Density-matrix bounds for acrylic acid (C₃H₄O₂) as it twists about C1–C2, (6e, 6o)

The model geometry is planar Cs, with these bond lengths in Å: C1–C2 1.33; C2–C3 1.48; C3–O1 1.34; C3–O2 1.20; C1–H1 1.08; C1–H2 1.08; C2–H3 1.08; O1–H4 0.97. Angles: C3–C2–C1 121°, O1–C3–C2 112°, O2–C3–C2 126°, H3–C2–C1 123°, H1–C1–C2 120°, H2–C1–C2 122°, H4–O1–C3 110°. Dihedrals: O1–C3–C2–C1 180°, C3–C2–C1–H1 0°, H4–O1–C3–C2 180°. From there the two halves turn rigidly about C1–C2, until the dihedral H1–C1–C2–C3 is θ = 0°, 20°, 40°, 55°, 70°, 80° and 90°. At each point H is the Coulomb Hamiltonian of 6 electrons in the 6 natural orbitals of a singlet CASSCF/6-31G solution, with 16 inner orbitals kept full. This finite model is defined by its integrals in double precision, and its lower bounds say nothing about the continuum.

Orbitals at 0° (main atomic weights):
1: σ(C1–C2); C1 2p 38%, C2 2p 37%
2: π(C2–C3, C3–O2); O2 2p 48%, C3 2p 29%
3: π(C1–C2); C1 2p 40%, C2 2p 38%
4: π*(C1–C2); C1 2p 43%, C2 2p 26%, C3 2p 15%
5: π*(C–C, C–O); C3 2p 42%, C2 2p 23%, O2 2p 18%
6: σ*(C1–C2); C1 2p 27%, C2 2p 26%, C2 2s 23%

E(θ) is H's lowest singlet eigenvalue, in millihartree (mEh) from −265.528 hartree. The correlation energy will mean its depth below the restricted Hartree–Fock solution of H that is reached from Φ, the closed-shell determinant of these orbitals with most weight in that state. How do the lower bounds hold up along this path, and do MP2 or coupled cluster fall below them?

Energy bounds are rounded outwards (lower ones down, upper ones up), and MP2, CCSD and CCSD(T) energies towards E. The bounds' gaps, and the percentages that follow, come from the printed numbers.

⟨H⟩ is linear in the one- and two-electron density matrices (the moments), so its minimum under conditions that every state obeys is a lower bound, here certified in interval arithmetic. The minimizing moments are called the optimum. With annihilators a, occupations n = a†a and their total N, ⟨B†B⟩ ≥ 0 for any linear combination B of monomials aa (D), a†a† (Q) or a†a (G). For aaa (T1) or a†aa (T2), the three-electron terms cancel in ⟨B†B + BB†⟩ ≥ 0. The moments are spin-invariant, and obey the sum rules ⟨X(N − 6)⟩ = ⟨XS_z⟩ = 0 for X = 1 or a†a.

Full CI gives the trial state Ψ, which is numerically exact, so the gaps below are the lower bounds' own slack.
θ | natural occupations | weight of Φ | correlation energy | E ≤
0° | 1.98 1.94 1.92 0.09 0.05 0.02 | 0.92 | 88.4 | −88.961
20° | 1.98 1.94 1.91 0.09 0.05 0.02 | 0.92 | 89.0 | −80.449
40° | 1.98 1.94 1.90 0.11 0.06 0.02 | 0.91 | 91.0 | −55.558
55° | 1.98 1.94 1.86 0.14 0.06 0.02 | 0.90 | 94.2 | −27.375
70° | 1.98 1.94 1.76 0.24 0.06 0.02 | 0.85 | 101 | 6.286
80° | 1.99 1.94 1.53 0.47 0.06 0.01 | 0.73 | 114 | 27.242
90° | 1.99 1.93 1.00 1.00 0.06 0.01 | 0.01 | 149 | 36.801
At 90°, Φ's low weight depends on the choice of orbitals: Ψ's leading configuration has two open shells, and mixing those gives a closed-shell determinant with at least half that configuration's weight.

Lower bounds, with each gap as a share of the correlation energy:
θ | DQ | DQG | DQG+T1 | DQG+T1+T2
0° | −235.9 (166%) | −91.88 (3.3%) | −89.731 (0.87%) | −89.014 (0.060%)
20° | −226.9 (165%) | −83.48 (3.4%) | −81.227 (0.87%) | −80.502 (0.060%)
40° | −199.9 (159%) | −58.97 (3.7%) | −56.357 (0.88%) | −55.614 (0.062%)
55° | −166.7 (148%) | −31.35 (4.2%) | −28.186 (0.86%) | −27.432 (0.061%)
70° | −121.7 (127%) | 1.41 (4.8%) | 5.503 (0.78%) | 6.234 (0.051%)
80° | −94.3 (107%) | 21.82 (4.8%) | 26.571 (0.59%) | 27.204 (0.033%)
90° | −82.2 (80%) | 31.59 (3.5%) | 36.409 (0.26%) | 36.782 (0.013%)
mean seconds | 0.1 | 0.3 | 0.5 | 2.4

Next is the DQG optimum, uncertified. An eigenvalue is the least value of a condition's mean square over B with coefficients of norm 1 (– if above −10⁻⁵).
θ | DQG gap | largest difference from Ψ's occupations | T1 eigenvalue | T2 eigenvalue | gap closed by T1
0° | 2.919 | 0.0084 | −0.0036 | −0.0061 | 74%
20° | 3.031 | 0.0089 | −0.0038 | −0.0064 | 74%
40° | 3.412 | 0.010 | −0.0046 | −0.0075 | 77%
55° | 3.975 | 0.012 | −0.0054 | −0.0086 | 80%
70° | 4.876 | 0.012 | −0.0062 | −0.010 | 84%
80° | 5.422 | 0.0065 | −0.0089 | −0.014 | 88%
90° | 5.211 | 0.0045 | −0.012 | −0.016 | 92%

At 0°, Ψ has the leading weights |222000⟩ 0.922, |220200⟩ 0.021, |211110⟩ 0.018 (digits are occupations of that point's natural orbitals, in order). The DQG optimum violates T1, for example on orbitals 1 [σ(C1–C2)], 3 [π(C1–C2)] and 6 [σ*(C1–C2)]. For B = a₆↑a₃↑a₁↑ (braces are anticommutators), {B†, B} = n₁↑n₃↑n₆↑ + (1−n₁↑)(1−n₃↑)(1−n₆↑) = 1 − n₁↑ − n₃↑ − n₆↑ + n₁↑n₃↑ + n₁↑n₆↑ + n₃↑n₆↑ has the mean 0.0001 in Ψ, but −0.0008 in that optimum. Alone, this inequality gives E ≥ −91.84, closing 1.4% of the gap.

That optimum also violates T2, for example on orbitals 1 [σ(C1–C2)], 4 [π*(C1–C2)] and 6 [σ*(C1–C2)]. For B = a†₄↓a₆↑a₁↑, {B†, B} = n₁↑(1−n₄↓)n₆↑ + (1−n₁↑)n₄↓(1−n₆↑) = n₄↓ − n₁↑n₄↓ + n₁↑n₆↑ − n₄↓n₆↑ has the mean 0.0004 in Ψ, but −0.0008 in that optimum. Alone, this inequality gives E ≥ −91.86, closing 0.7% of the gap.

At 80°, where the DQG gap is largest in mEh, Ψ has the leading weights |222000⟩ 0.734, |220200⟩ 0.219, |202020⟩ 0.017. The DQG optimum violates T2, for example on orbitals 2 [π(C3–O2)] and 3, 4 [mixed]. Take B₁ = a†₂↓a₃↑a₂↑ and B₂ = a†₂↓a₄↑a₂↑.
rounded mean of | Ψ | DQG
{B₁†, B₁} = n₂↑(1−n₂↓)n₃↑ + (1−n₂↑)n₂↓(1−n₃↑) = n₂↓ − n₂↑n₂↓ + n₂↑n₃↑ − n₂↓n₃↑ | 0.0013 | 0.0015
{B₂†, B₂} = n₂↑(1−n₂↓)n₄↑ + (1−n₂↑)n₂↓(1−n₄↑) | 0.0019 | −0.0002
{B₁†, B₂} = [n₂↑(1−n₂↓) − (1−n₂↑)n₂↓]a†₃↑a₄↑ = (n₂↑ − n₂↓)a†₃↑a₄↑ | 0.0003 | 0.0032
The last column's −0.0002 for B₂ is already impossible, and the cross term makes it worse. For B = B₁ − B₂, ⟨B†B + BB†⟩ = 0.0015 − 0.0002 − 2×0.0032 = −0.0051, against 0.0026 in Ψ. Alone, this 2×2 block gives E ≥ 21.90, closing 1.5% of the gap.

That optimum also violates T1, for example on orbitals 2 [π(C3–O2)], 3, 4 [mixed] and 5 [π*(C2–C3, C3–O2)]. Take B₁ = a₅↑a₄↑a₂↓ and B₂ = a₅↑a₃↑a₂↓.
rounded mean of | Ψ | DQG
{B₁†, B₁} = n₂↓n₄↑n₅↑ + (1−n₂↓)(1−n₄↑)(1−n₅↑) = 1 − n₂↓ − n₄↑ − n₅↑ + n₂↓n₄↑ + n₂↓n₅↑ + n₄↑n₅↑ | 0.0013 | 0.0027
{B₂†, B₂} = n₂↓n₃↑n₅↑ + (1−n₂↓)(1−n₃↑)(1−n₅↑) | 0.0019 | 0.0007
{B₁†, B₂} = [n₂↓n₅↑ − (1−n₂↓)(1−n₅↑)]a†₄↑a₃↑ = −(1 − n₂↓ − n₅↑)a†₄↑a₃↑ | −0.0003 | −0.0031
In the last column the cross term's size exceeds the Cauchy–Schwarz limit √(0.0027×0.0007) = 0.0014. For B = B₁ + B₂, ⟨B†B + BB†⟩ = 0.0027 + 0.0007 − 2×0.0031 = −0.0028, against 0.0026 in Ψ. Alone, this 2×2 block gives E ≥ 21.86, closing 0.7% of the gap.

At 90°, Ψ has the leading weights |221100⟩ 0.940, |201120⟩ 0.023, |211110⟩ 0.0078. The DQG optimum violates T1, for example on orbitals 3 [on C2], 4 [C1 2p] and 5 [π*(C2–C3, C3–O2)]. Take B₁ = a₅↑a₄↑a₃↓ and B₂ = a₅↑a₃↓a₃↑.
rounded mean of | Ψ | DQG
{B₁†, B₁} = n₃↓n₄↑n₅↑ + (1−n₃↓)(1−n₄↑)(1−n₅↑) = 1 − n₃↓ − n₄↑ − n₅↑ + n₃↓n₄↑ + n₃↓n₅↑ + n₄↑n₅↑ | 0.485 | 0.488
{B₂†, B₂} = n₃↑n₃↓n₅↑ + (1−n₃↑)(1−n₃↓)(1−n₅↑) | 0.010 | −0.001
{B₁†, B₂} = −[n₃↓n₅↑ − (1−n₃↓)(1−n₅↑)]a†₄↑a₃↑ = (1 − n₃↓ − n₅↑)a†₄↑a₃↑ | 0.058 | 0.059
The last column's −0.001 for B₂ is already impossible, and the cross term makes it worse. For B = B₁ − 5B₂, ⟨B†B + BB†⟩ = 0.488 − 25×0.001 − 10×0.059 = −0.127, against 0.155 in Ψ. Alone, this 2×2 block gives E ≥ 31.81, closing 4.2% of the gap.

MP2, CCSD (iterated from the CISD amplitudes) and CCSD(T) are floating-point values for the same H, on the restricted Hartree–Fock solution that Φ relaxes to. A value below a lower bound is marked with the first rung that shows it. Unmarked values lie above E.
θ | HOMO–LUMO gap (hartree) | MP2 | CCSD | CCSD(T)
0° | 0.58 | −62.2 | −88.53 | −88.76
20° | 0.57 | −53.2 | −80.00 | −80.24
40° | 0.53 | −26.5 | −55.04 | −55.33
55° | 0.49 | 4.9 | −26.75 | −27.12
70° | 0.42 | 46.9 | 7.17 | 6.54
80° | 0.36 | 83.3 | 28.57 | 27.187 < DQG+T1+T2
90° | 0.30 | 129.8 | 38.61 | 32.6 < DQG+T1
CCSD(T) is below this H's exact energy at 80° and 90°, at 90° by at least 36.782 − 32.6 = 4.182 mEh (2.8% of the correlation energy).

One point's lower bound and another's upper bound enclose E(90°) − E(0°), which the trial energies put at 125.762.
conditions | at least | at most | width over that
DQG | 31.59 − (−88.961) = 120.551 | 36.801 − (−91.88) = 128.681 | 6.5%
DQG+T1 | 36.409 − (−88.961) = 125.37 | 36.801 − (−89.731) = 126.532 | 0.92%
DQG+T1+T2 | 36.782 − (−88.961) = 125.743 | 36.801 − (−89.014) = 125.815 | 0.057%
DQG proves that 0° is the lowest of these points in this orbital space, whereas DQ cannot rule out 20°, 40°, 55°, 70° or 80°.